A Delsarte–Yudin test of a cyclic code of length 13 and dimension 4 over GF(3) as a ground state of 1/r on S²⁵

N = 81 classical particles lie on the unit sphere in ℝ²⁶, and r is the chord between two. The energy E sums 1/r over all 3240 pairs, and E₀ is its minimum. The candidate is the sequences of length 13 over GF(3) that obey the linear recurrence with characteristic polynomial z⁴ + z³ + 1, with each symbol replaced by a vertex of an equilateral triangle centred at 0 and the whole vector normalized.

Bounds are rounded outwards (lower ones down, upper ones up). Unlike other decimals, differences from a bound (also as percentages) use its printed value.

Words that differ in w places have the inner product 1 − (3/26)w. The code is linear, and listing it gives each word's partners as 26 at w = 7, 26 at w = 9, 26 at w = 10, 2 at w = 13.

With t = x·y = 1 − r²/2, a pair has f(t) = 1/(2 − 2t)^(1/2). The zonal polynomials of S²⁵ are P₁ = t, P₂ = (26t² − 1)/25, P₃ = (28t³ − 3t)/25, P₄ = (280t⁴ − 56t² + 1)/225, … Decimals are calculated from unrounded values, and then rounded.
t | partners n | f | P₂ | P₃ | P₄
−1/2 | 2 | 0.5773503 | 11/50 | −2/25 | 1/50
−2/13 | 26 | 0.6582806 | −1/65 | 158/10985 | −107/142805
−1/26 | 26 | 0.6938887 | −1/26 | 10/2197 | 233/57122
5/26 | 26 | 0.7867958 | −1/650 | −166/10985 | −4367/1428050
So E/N = ½ Σ n f = 28.3839. The candidate's structure factors S_k = 1 + Σ n P_k are S₁ = 0, S₂ = 0, S₃ = 3969/4225, S₄ = 11502/10985, so it's a 2-design. Any configuration's S_k are sums of squares, and for h = Σ c_k P_k,
2E/N = 81c₀ − h(1) + Σ n (f − h) + Σ_(k≥1) c_k S_k.
A bound needs h ≤ f and c₁, c₂, … ≥ 0.

Interpolating f at its own −1/2, −1/2, −2/13, −2/13, −1/26, −1/26, 5/26, 5/26 gives Newton coefficients 0.5773503, 0.1924501, 0.1194515, 0.08435487, 0.0693306, 0.05912347, 0.06492628, 0.07288882, and h = 0.7182101 + 0.3807106 P₁ + 0.2991815 P₂ + 0.2535923 P₃ + 0.2100779 P₄ + 0.1560559 P₅ + 0.09105744 P₆ + 0.03642766 P₇. It proves E₀/N ≥ 28.0148, and misses the candidate by (c₃S₃ + c₄S₄ + c₅S₅ + c₆S₆ + c₇S₇)/2 ≈ 0.369.

In an ideal 3-design, the 80 partners would have Σt = −1, Σt² = 55/26, Σt³ = −1. Gauss quadrature puts them at the roots of 1404t² + 650t − 29, that is at −0.5039, 0.041, with weights 7.85, 72.15. Let h touch f nearby. The divided differences of f at −1/2, −1/2, 0, 0 are
order 0: 0.5773503, 0.5773503, 0.7071068, 0.7071068
order 1: 0.1924501, 0.259513, 0.3535534
order 2: 0.1341259, 0.1880807
order 3: 0.1079097
Newton's products expand as
t + 1/2 = 1/2 + P₁
(t + 1/2)² = 15/52 + P₁ + (25/26) P₂
(t + 1/2)²t = 1/26 + (5/14) P₁ + (25/26) P₂ + (25/28) P₃
So h = 0.7164158 + 0.3651151 P₁ + 0.2327265 P₂ + 0.09634797 P₃. The slack f − h = (t + 1/2)²t² f⁽⁴⁾(ξ)/24 is nonnegative, like every derivative of f. Hence E₀/N ≥ (81c₀ − h(1))/2 ≈ (81 × 0.7164158 − 1.410605)/2, and
28.3095 ≤ E₀/N ≤ 28.3839.

These bounds differ by 0.0744, which is 22% of the 0.346 saved over random positions. Of the slack, 4.0% comes from t = −2/13, 0.5% from t = −1/26, 34.6% from t = 5/26 and 60.9% from S₃. The candidate is not a ground state: numerical descent reaches a verified E/N ≤ 28.3230, which is below the candidate's E/N by 0.0609, or 82% of the gap. So 28.3095 ≤ E₀/N ≤ 28.3230.

Lower degrees give 28.10 (degree 1, contacts at −0.013) and 28.26 (degree 2, contacts at −1, 0.014).